Glauber dynamics of a soft Widom–Rowlinson mixture on the diamond chain

Every site of the diamond chain (each hub site has 4 slanted bonds; each side site has 2 slanted bonds and 1 vertical bond) has a particle A or B, or none (0). A configuration's weight has a factor 1/2 per slanted bond that joins A to B, 0 per vertical bond that joins A to B, 1/8 per particle on hub sites and 3/2 per particle on side sites. At rate 1 each site is redrawn given the rest. Bound the generator's least nonzero decay rate Δ, for all large periodic systems whose length is a multiple of 6 cells.

All bounds and ranges are rounded outwards (lower limits down, upper ones up). The percentage width comes from the printed bounds.

Dobrushin's bound. A one-site difference between two coupled copies heals at rate 1. It spreads to a neighbour no faster than its influence, the total variation by which it changes that neighbour's law. So Δ ≥ 1 − Σ influence. Throughout, outside neighbours are treated as independent, even if shared or adjacent, which only adds cases. A site's law, as one neighbour (the partner) changes, with one row for each value of its odds, up to symmetry:
other neighbours | odds A:0:B without the partner | odds if the partner is A, 0, B | influence
hub site, slanted bond (largest only):
slanted A0B | 1:16:1 | 2:32:1, 1:16:1, 1:32:2 | 1/35
slanted 000 | 1:8:1 | 2:16:1, 1:8:1, 1:16:2 | 1/19
slanted A00 | 2:16:1 | 4:32:1, 2:16:1, 1:16:1 | 35/666
slanted AA0 | 4:32:1 | 8:64:1, 4:32:1, 2:32:1 | 134/2555
slanted AAA | 8:64:1 | 16:128:1, 8:64:1, 4:64:1 | 524/10005
side site, slanted bond:
slanted 0, vertical 0 | 3:2:3 | 6:4:3, 3:2:3, 3:4:6 | 3/13
slanted A, vertical A | 3:2:0 | 3:2:0, 3:2:0, 3:4:0 | 6/35
slanted A, vertical B | 0:4:3 | 0:8:3, 0:4:3, 0:4:3 | 12/77
slanted A, vertical 0 | 6:4:3 | 12:8:3, 6:4:3, 3:4:3 | 51/230
side site, vertical bond:
slanted AB | 3:4:3 | 3:4:0, 3:4:3, 0:4:3 | 3/7
slanted 00 | 3:2:3 | 3:2:0, 3:2:3, 0:2:3 | 3/5
slanted A0 | 6:4:3 | 3:2:0, 6:4:3, 0:4:3 | 3/5
slanted AA | 12:8:3 | 3:2:0, 12:8:3, 0:8:3 | 3/5
Here weighting hub and side sites 4:3 multiplies each term by the neighbour's weight over the site's, and 1 − max(3·3/13, (8/3)·1/19 + 1·3/5) gives Δ ≥ 74/285.

Pairs. Minus the generator is a sum H of projectors hₓ = 1 − (conditional average over site x), which commute unless adjacent, so H² ≥ H + Σ{h,h′} over bonds. Also {h,h′} ≥ −c(th + h′/t) for any t > 0, with c the two sites' maximal correlation given the rest. The largest distinct values:
bond | their odds without each other | joint weights | c²
slanted | 2:16:1, 3:2:3 | [[12,8,6], [96,64,96], [3,4,6]] | 0.00961
slanted | 2:16:1, 3:4:6 | [[12,16,12], [96,128,192], [3,8,12]] | 0.00934
slanted | 1:8:1, 6:4:3 | [[12,8,3], [96,64,48], [6,8,6]] | 0.0106
slanted | 1:8:1, 3:2:3 | [[6,4,3], [48,32,48], [3,4,6]] | 3/247
vertical | 12:8:3, 3:8:12 | [[9,24,0], [6,16,24], [0,6,9]] | 0.301
vertical | 6:4:3, 3:2:3 | [[18,12,0], [12,8,12], [0,6,9]] | 0.312
vertical | 6:4:3, 3:4:6 | [[9,12,0], [6,8,12], [0,6,9]] | 0.300
vertical | 3:2:3, 3:2:3 | [[9,6,0], [6,4,6], [0,6,9]] | 9/25
So c ≤ 0.1103 on slanted bonds and 3/5 on vertical bonds. Then weighting hub and side sites 3:5 multiplies each term by the neighbour's weight over the site's, and 1 − max((20/3)·0.1103, (6/5)·0.1103 + 1·3/5) gives Δ ≥ 0.264.

The coefficient of h may depend on the other sites, which h leaves alone. An exact check shows {h,h′} + ah + a′h′ ≥ 0 with these a, listed by the site's odds without its partner, for partner A, 0, B:
hub site, slanted bond: 8:64:1 → 0.17, 0, 0.94; 4:32:1 → 0.23, 0.11, 0.26; 2:32:1 → 0.91, 0.09, 0.17; 2:16:1 → 0.24, 0.13, 0.25; 1:16:1 → 0.17, 0.1, 0.17; 1:32:2 → 0.17, 0.09, 0.91; 1:8:1 → 0.29, 0.17, 0.29; 1:16:2 → 0.25, 0.13, 0.24; 1:32:4 → 0.26, 0.11, 0.23; 1:64:8 → 0.94, 0, 0.17
side site, slanted bond: 3:2:0 → −0.07, 0.04, 0.34; 6:4:3 → 0.08, 0.05, 0.13; 0:4:3 → 0.33, 0.04, −0.11; 3:2:3 → 0.1, 0.05, 0.1; 0:2:3 → 0.34, 0.04, −0.07; 3:4:0 → −0.11, 0.04, 0.33; 3:4:6 → 0.13, 0.05, 0.08
side site, vertical bond: 12:8:3 → 0.83, 0.53, 0.03; 6:4:3 → 0.72, 0.54, 0.31; 3:4:3 → 0.47, 0.42, 0.47; 3:4:6 → 0.31, 0.54, 0.72; 3:8:12 → 0.03, 0.53, 0.83; 3:2:3 → 0.62, 0.6, 0.62
Over its bonds, a site's a add up, for example, to 0.26 + 0.09 + 2·0.17 = 0.69 amid slanted AA0B (hub); 0.25 + 2·0.1 + 0.25 = 0.7 amid slanted A00B (hub); 0.05 + 0.1 + 0.54 = 0.69 amid slanted A0, vertical 0 (side); 2·0.04 + 0.62 = 0.7 amid slanted 00, vertical A (side); 2·0.05 + 0.6 = 0.7 amid slanted 00, vertical 0 (side); 2·0.04 + 0.62 = 0.7 amid slanted 00, vertical B (side); 0.1 + 0.05 + 0.54 = 0.69 amid slanted 0B, vertical 0 (side). Leaving out cases in which two neighbours exclude each other, the largest possible sum is 0.7, so Δ ≥ 0.3.

Clusters. A semidefinite program shares the products in H² among the bonds and the connected sets of k sites, so that each set's Σb{h,h′} + Σah is ≥ 0 for every boundary. Then Δ ≥ 1 − Σa, summed over the sets that contain a site, amid neighbours that do not exclude each other.
k | shapes | boundary cases | Δ ≥ (each a constant) | Δ ≥ (each a depends on the neighbours) | unknowns in the latter | seconds
2 | 2 | 91 | 0.267 | 0.325 | 69 | 0.1
3 | 3 | 460 | 0.343 | 0.361 | 237 | 5
Without the positive products of non-neighbours, k = 3 gives 0.361.

Upper bound. Δ ≤ ⟨H²⟩/⟨H⟩ for any test function. Take Σεₓuₓ, with u = 1, 0, −1 on A, 0, B and ε of one sign, of size 2:3 on hub and side sites. With dₓ = hₓuₓ, the ratio is 1 + 2Σ_bonds Re(ε*ε′)⟨dd′⟩/Σ_sites |ε|²⟨d²⟩. Each average lies between its extremes over all boundary conditions of a surrounding patch:
patch | ⟨d²⟩ hub | ⟨d²⟩ side | ⟨dd′⟩ slanted | ⟨dd′⟩ vertical | Δ ≤
6 sites (0.04 s) | 0.111 to 0.115 | 0.411 to 0.414 | −0.0137 to −0.0132 | −0.239 to −0.234 | 0.388
10 sites (0.09 s) | 0.11148 to 0.11159 | 0.41257 to 0.412577 | −0.0133 to −0.01327 | −0.23655 to −0.23652 | 0.379
12 sites (0.3 s) | 0.111523 to 0.111531 | 0.412571 to 0.412576 | −0.013281 to −0.013279 | −0.23654 to −0.23653 | 0.379
Per cell, the last is 1 + (−48·0.013279 − 18·0.23653)/(4·0.111531 + 18·0.412576). So 0.361 ≤ Δ ≤ 0.379, a width of 4.7% of the upper bound.